Delsarte–Yudin bounds for 32 particles on the sphere S² with the attractive–repulsive power law r² − 3r

N = 32 classical particles lie on the unit sphere in ℝ³, and r is the chord between two. The energy E sums r² − 3r over all 496 pairs, and E₀ is its minimum. Particles may coincide.

Bounds, including those on the energy's second difference in N, are rounded outwards (lower ones down, upper ones up). Gaps and the slack on the trial come from the printed bounds.

Write r² − 3r as f(t), with t = x·y = 1 − r²/2. The zonal polynomials of S² are P₁ = t, P₂ = (3t² − 1)/2, P₃ = (5t³ − 3t)/2, P₄ = (35t⁴ − 30t² + 3)/8, P₅ = (63t⁵ − 70t³ + 15t)/8, … By the addition theorem, each structure factor S_k = 1 + (1/16) Σ_pairs P_k(t) is a sum of squares. For h = Σ c_k P_k,
E = 512 c₀ − 16 h(1) + Σ_pairs (f − h) + 16 Σ_(k≥1) c_k S_k,
so E₀ ≥ 512 c₀ − 16 h(1) if h ≤ f and c₁, c₂, … ≥ 0. Numerically f = −2.00 + 0.400 P₁ + 0.571 P₂ + 0.267 P₃ + 0.156 P₄ + 0.103 P₅ + 0.0727 P₆ + 0.0543 P₇ + 0.0421 P₈ + … No coefficient with 1 ≤ k ≤ 20 is below −10⁻⁵.

Linear programs find h, and interval arithmetic proves h ≤ f. The dual optimum (uncertified) gives a particle w partners at each contact point t, and its first negative S_k shows the least degree worth trying next.
degree | t (w) with w ≥ 0.01 | f(t) | lower bound | next S_k ≤ −0.002 (k ≤ 30) | seconds
1 | −0.032 (31) | −2.246 | −1114.1 | S₂ = −14 | 0.06
2 | −1 (7.7), 0.289 (23.3) | −2, −2.155 | −1050.0 | S₃ = −15 | 0.06
3 | −0.593 (15.4), 0.522 (15.6) | −2.169, −1.977 | −1028.0 | S₄ = −10 | 0.04
4 | −1 (3.4), −0.319 (15.7), 0.627 (11.9) | −2, −2.235, −1.845 | −1021.76 | S₅ = −10 | 0.05
5 | −0.786 (8.5), −0.047 (13.6), 0.702 (9) | −2.098, −2.247, −1.72 | −1018.83 | S₆ = −7.3 | 0.07
7 | −0.872 (5.1), −0.391 (9.7), 0.246 (9.9), 0.767 (6.3) | −2.061, −2.222, −2.176, −1.582 | −1017.318 | S₈ = −4.1 | 0.06
9 | −0.941 (2.5), −0.673 (6.1), −0.21 (8.4), 0.329 (8.4), 0.78 (5.7) | −2.029, −2.142, −2.247, −2.133, −1.55 | −1017.1679 | S₁₂ = −3.8 | 0.07
12 | −1 (0.71), −0.863 (3.1), −0.618 (5.2), −0.194 (8.1), 0.332 (8.3), 0.78 (5.7) | −2, −2.065, −2.161, −2.248, −2.132, −1.55 | −1017.1663 | S₁₃ = −4.6 | 0.07
30 | −1 (0.49), …, 0.119 (0.07), 0.226 (4.5), 0.398 (4.5), 0.782 (5.6) | −2, …, −2.22, −2.185, −2.088, −1.545 | −1017.1567 | – | 0.2

The best of 300 descents has, numerically, the point group Ih, 2 kinds of site (20 + 12) and the Delaunay coordinations 5 (×12), 6 (×20). Its pairs lie at t = −1 (×16), −0.795 (×60), −0.745 (×30), −0.447 (×30), −1/3 (×60), −0.188 (×60), 0.188 (×60), 1/3 (×60), 0.447 (×30), 0.745 (×30), 0.795 (×60), where f = −2.000, −2.094, −2.114, −2.209, −2.232, −2.248, −2.199, −2.131, −2.049, −1.632, −1.512 (at the unrounded t). Its S_k start 0, 0, 0, 0, 0, 0.011, 0, 0. Its verified energy gives −1017.1567 ≤ E₀ ≤ −1017.1366. Random positions average −992.00, so the correlation energy (the amount that the upper bound saves) is 25.14. Relative to the correlation energy, the gap is 386% at degree 1, 131% at 2, 43% at 3, 18% at 4, 6.7% at 5, 0.72% at 7, 0.12% at 9, 0.12% at 12 and 0.080% at 30.

A short certificate is exactly
h = −2.006724 + 0.38063 P₁ + 0.54138 P₂ + 0.22856 P₃ + 0.11258 P₄ + 0.05706 P₅ + 0.02765 P₆ + 0.01191 P₇ + 0.00406 P₈ + 0.00083 P₉,
with h ≤ f proved on 21 subintervals. It has h(1) = −0.642064 against f(1) = 0, so E₀ ≥ −1017.1697. Its slack on the trial is 0.0331. From unrounded values, S₆ supplies 14.6% of that. The table shares out the rest, assigning the trial's pairs to the nearest local minimum of f − h.
t | P₁, P₂, P₃, P₄, P₅, P₆, P₇, P₈, P₉ | f | h | pairs | share of slack
−0.944 | −0.944, 0.837, −0.687, 0.508, −0.313, 0.118, 0.061, −0.211, 0.322 | −2.027404 | −2.027405 | 16 | 2.1%
−0.676 | −0.676, 0.185, 0.242, −0.425, 0.324, −0.047, −0.218, 0.318, −0.212 | −2.140540 | −2.140541 | 120 | 6.5%
−0.21 | −0.21, −0.434, 0.292, 0.218, −0.316, −0.06, 0.294, −0.063, −0.236 | −2.246905 | −2.246910 | 120 | 5.6%
0.329 | 0.329, −0.338, −0.404, 0.02, 0.336, 0.185, −0.174, −0.27, −0.013 | −2.133342 | −2.133345 | 150 | 34.7%
0.78 | 0.78, 0.413, 0.016, −0.287, −0.416, −0.356, −0.159, 0.079, 0.258 | −1.549975 | −1.549980 | 90 | 36.5%

The same h gives E₀ ≥ −1.003362N² + 0.321032N for every N.
N | lower | upper
30 | −893.3949 | −893.3189
31 | −954.2789 | −954.2087
32 | −1017.1697 | −1017.1366
33 | −1082.0672 | −1081.9939
34 | −1148.9714 | −1148.8941
With the best bounds for 32, this puts E₀(33) − 2E₀(32) + E₀(31) between −2.08 and −1.88.